Bounds on ground-state correlations in the ionic Hubbard model on the sawtooth chain at n = 1/4

Spin-½ electrons move on an infinite one-dimensional lattice with sites A and B in each cell. Each cell's bonds, with the far end's cell offset in brackets, are of two types:
  α (base): A–A(1)
  β (teeth): A–B, B–A(1)
Coordination numbers are 4 for A, and 2 for B.

  H = −Σ_bonds t T_ij + Σ_sites [U d_i + ε n_i],

with T_ij = Σ_σ (c†_iσ c_jσ + h.c.), n_i = n_i↑ + n_i↓ and d_i = n_i↑ n_i↓. Here t = 1 and U = 1; ε = 2 on A; ε = −2 on B. There are n = 1/4 electrons per site, or 1/2 per cell, and e is the ground-state energy per site. What can be proved about ⟨d(B0)⟩ and ⟨n(B0)⟩ and about other local means, in any ground state averaged over the translations and point symmetries of H? Sites are named by position, so B1 is site B of cell 1.

Bounds and proved ranges are rounded outwards (lower ends down, upper ends up). Percentages and ratios come from the printed numbers.

Averaging also over spin rotations changes none of the means bounded here. The state's expectation values (moments) have the given density, and obey four more kinds of constraint. Minimizing and maximizing a mean over all symmetric moments that do so is a semidefinite program, whose dual certifies the range.

Positivity: ⟨O†O⟩ ≥ 0 for every O on one bond, and for all linear combinations of the following. Operators are taken from windows: those of radius 0 to 3, counted in bonds, around the site B0 hold 1, 3, 7 and 11 sites. The largest supplies c_i; b_i. That of radius 1 supplies S_i; {n_i, n_i²}; c_i c_i; c†_i c_j; c_i c_j; ñ_i c_j; S_i c_j; c†_i c_j c_j; S_i S_j; c†_i c_j c_k; S_i b_j; ñ_i ñ_j c_k. Here a pair i, j is a bond; a triple i, j, k is any three connected sites; ñ_i = n_i − 1; b_iσ = (2n_i,−σ − 1)c_iσ; S is the spin. Adjoints and all spin components are included. Positivity is also imposed for all O on the sites A0 B0 A1, B0 A1 B1, A0 A1 B1 and A0 A1 A2. These involve 472 moments and give e ≥ −0.7823.

Energy: a ground state lies below every trial state. Uncorrelated sites, filled at random so as to minimize just the on-site terms, have energy −0.5. A Hartree–Fock state with no appreciable local spins and about equal densities on equivalent sites gives e ≤ −0.7658. Matrix-product states of bond dimension 16, 40 and 100 give e ≤ −0.7697, −0.7711 and −0.7712. So the moments' energy is held below −0.7712.

Stationarity: ⟨[H, O]⟩ = 0 for every number-conserving O. A search among O of low degree gave 28 independent equations with no new moments, raising the bound to −0.7822. Of four simple examples, the three most violated without stationarity follow. We write P_ij = c†_i↑ c†_i↓ c_j↓ c_j↑ + h.c., X_ij = Σ_σ (c†_iσ c_jσ + h.c.) n_i,−σ, Y_ij = Σ_σ (c†_iσ c_jσ + h.c.)(n_i,−σ − n_j,−σ)², S_ij = ½ c†_i σ c_j + h.c. (σ being the Pauli matrices) and R_kij = c†_k↑ c†_k↓ (c_i↓ c_j↑ + c_j↓ c_i↑) + h.c.
O = Σ_σ c†_iσ c_jσ − h.c., with i = B1, j = A1, gives after merging equivalent terms
  −2⟨n(A1)⟩ + 2⟨n(B1)⟩ − 3⟨T(A1,B1)⟩ − ⟨X(A1,B1)⟩ + ⟨X(B1,A1)⟩ − ⟨T(A1,A2)⟩ + ⟨T(A0,B1)⟩ + ⟨T(B0,B1)⟩ = 0.
From the best trial state's unrounded means these terms are about −0.26, 0.74, −1.27, −0.02, 0.05, −0.23, 0.34 and 0.65, which cancel to two decimals. Without stationarity, the moments found at the lowest and highest ⟨d(B0)⟩ make it −0.04 and 0.11.
O = Σ_σ n_i,−σ c†_iσ c_jσ − h.c., with i = B1, j = A1, gives after merging equivalent terms
  4⟨d(B1)⟩ − ⟨n(A1) n(B1)⟩ + 4⟨S(A1)·S(B1)⟩ + 2⟨P(A1,B1)⟩ − 0.5⟨X(A1,B1)⟩ − 2.5⟨X(B1,A1)⟩ + 0.5⟨Y(A1,B1)⟩ + ⟨X(B1,A0)⟩ + ⟨X(B0,B1)⟩ − 0.5⟨n(B1) T(A1,A2)⟩ + 2⟨S(B1)·S(A1,A2)⟩ + ⟨R(B1,A1,A2)⟩ = 0.
From the best trial state's unrounded means these terms are about 0.06, −0.02, −0.06, 0.03, −0.01, −0.13, 0.04, 0.05, 0.09, −0.02, −0.06 and 0.03, which cancel to two decimals. Without stationarity, the moments found at the lowest and highest ⟨d(B0)⟩ make it −0.02 and 0.11.
O = Σ_σ n_i,−σ c†_iσ c_jσ − h.c., with i = A1, j = B1, gives after merging equivalent terms
  4⟨d(A1)⟩ − ⟨n(A1) n(B1)⟩ + 4⟨S(A1)·S(B1)⟩ + 2⟨P(A1,B1)⟩ + 4.5⟨X(A1,B1)⟩ − 0.5⟨X(B1,A1)⟩ + 0.5⟨Y(A1,B1)⟩ + ⟨X(A1,A2)⟩ − 0.5⟨n(A1) T(B1,A2)⟩ + 2⟨S(A1)·S(B1,A2)⟩ + ⟨R(A1,B1,A2)⟩ − 0.5⟨n(A1) T(A0,B1)⟩ + 2⟨S(A1)·S(A0,B1)⟩ + ⟨R(A1,A0,B1)⟩ − 0.5⟨n(A1) T(B0,B1)⟩ + 2⟨S(A1)·S(B0,B1)⟩ + ⟨R(A1,B0,B1)⟩ = 0.

Stability: the state is a ground state of H − μN for some chemical potential μ, so ⟨O†[H − μN, O]⟩ ≥ 0. This is imposed for linear combinations of one-site operators from the window of radius 1. Since μ is unknown, they have to conserve N. For Hermitian O it is the sum rule ⟨[O, [H, O]]⟩ ≥ 0:
  O = d(B0) gives 2⟨X(B0,A0)⟩ ≥ 0;
  O = n(B0) gives 2⟨T(A0,B0)⟩ ≥ 0.

The table has the proved ranges as constraints are added, and then as some are weakened again.
constraints | ⟨d(B0)⟩ | ⟨n(B0)⟩ | seconds
single bonds and energy | 0.0000 to 0.0676 | 0.2733 to 0.4351 | 0.1
positivity and energy | 0.0000 to 0.0408 | 0.3240 to 0.4116 | 3
+ stationarity | 0.0000 to 0.0308 | 0.3633 to 0.3793 | 2
+ stability | 0.0000 to 0.0308 | 0.3633 to 0.3793 | 3
all four, with the mean-field ceiling −0.7658 | 0.0000 to 0.0365 | 0.3618 to 0.3820 | 2
no energy ceiling | 0.0000 to 0.1870 | 0.1297 to 0.4962 | 2
no energy ceiling and no stability | 0.0000 to 0.1870 | 0.0019 to 0.4962 | 2
For ⟨d(B0)⟩, stationarity narrows the range by 25%. With no ceiling it is 6.1 times as wide. For ⟨n(B0)⟩, stationarity narrows the range by 82%. With no ceiling it is 23 times as wide, and there stability cuts 26% of the range.

With all constraints, the proved ranges are these, beside uncertified values.
mean | bonds apart | proved range | best trial state | mean field
⟨n(B0)⟩ | 0 | 0.3633 to 0.3793 | 0.3716 | 0.3676
⟨n(A0)⟩ | 0 | 0.120 to 0.137 | 0.128 | 0.132
⟨d(B0)⟩ | 0 | 0.0000 to 0.0308 | 0.0160 | 0.0338
⟨d(A0)⟩ | 0 | 0.0000 to 0.0058 | 0.0032 | 0.0044
⟨T(A0,A1)⟩ | 1 | 0.204 to 0.257 | 0.232 | 0.240
⟨T(A0,B0)⟩ | 1 | 0.406 to 0.434 | 0.422 | 0.430
⟨S(A0)·S(B0)⟩ | 1 | −0.027 to 0.003 | −0.015 | −0.017
⟨S(A0)·S(A1)⟩ | 1 | −0.011 to 0.003 | −0.005 | −0.005
⟨n(A0) n(B0)⟩ | 1 | 0.000 to 0.038 | 0.022 | 0.026
⟨n(A0) n(A1)⟩ | 1 | 0.000 to 0.020 | 0.009 | 0.010
⟨P(A0,B0)⟩ | 1 | −0.002 to 0.025 | 0.013 | 0.023
⟨P(A0,A1)⟩ | 1 | −0.003 to 0.012 | 0.005 | 0.007

The sign of the spin correlation is left open for ⟨S(A0)·S(B0)⟩ and ⟨S(A0)·S(A1)⟩. The ranges prove, for instance, ⟨n(B0)⟩ > ⟨n(A0)⟩ and ⟨T(A0,B0)⟩ > ⟨T(A0,A1)⟩. They exclude the mean-field value of ⟨d(B0)⟩. The energy itself is known to 4.1% of the 0.2712 gained over the uncorrelated sites: −0.7822 ≤ e ≤ −0.7712.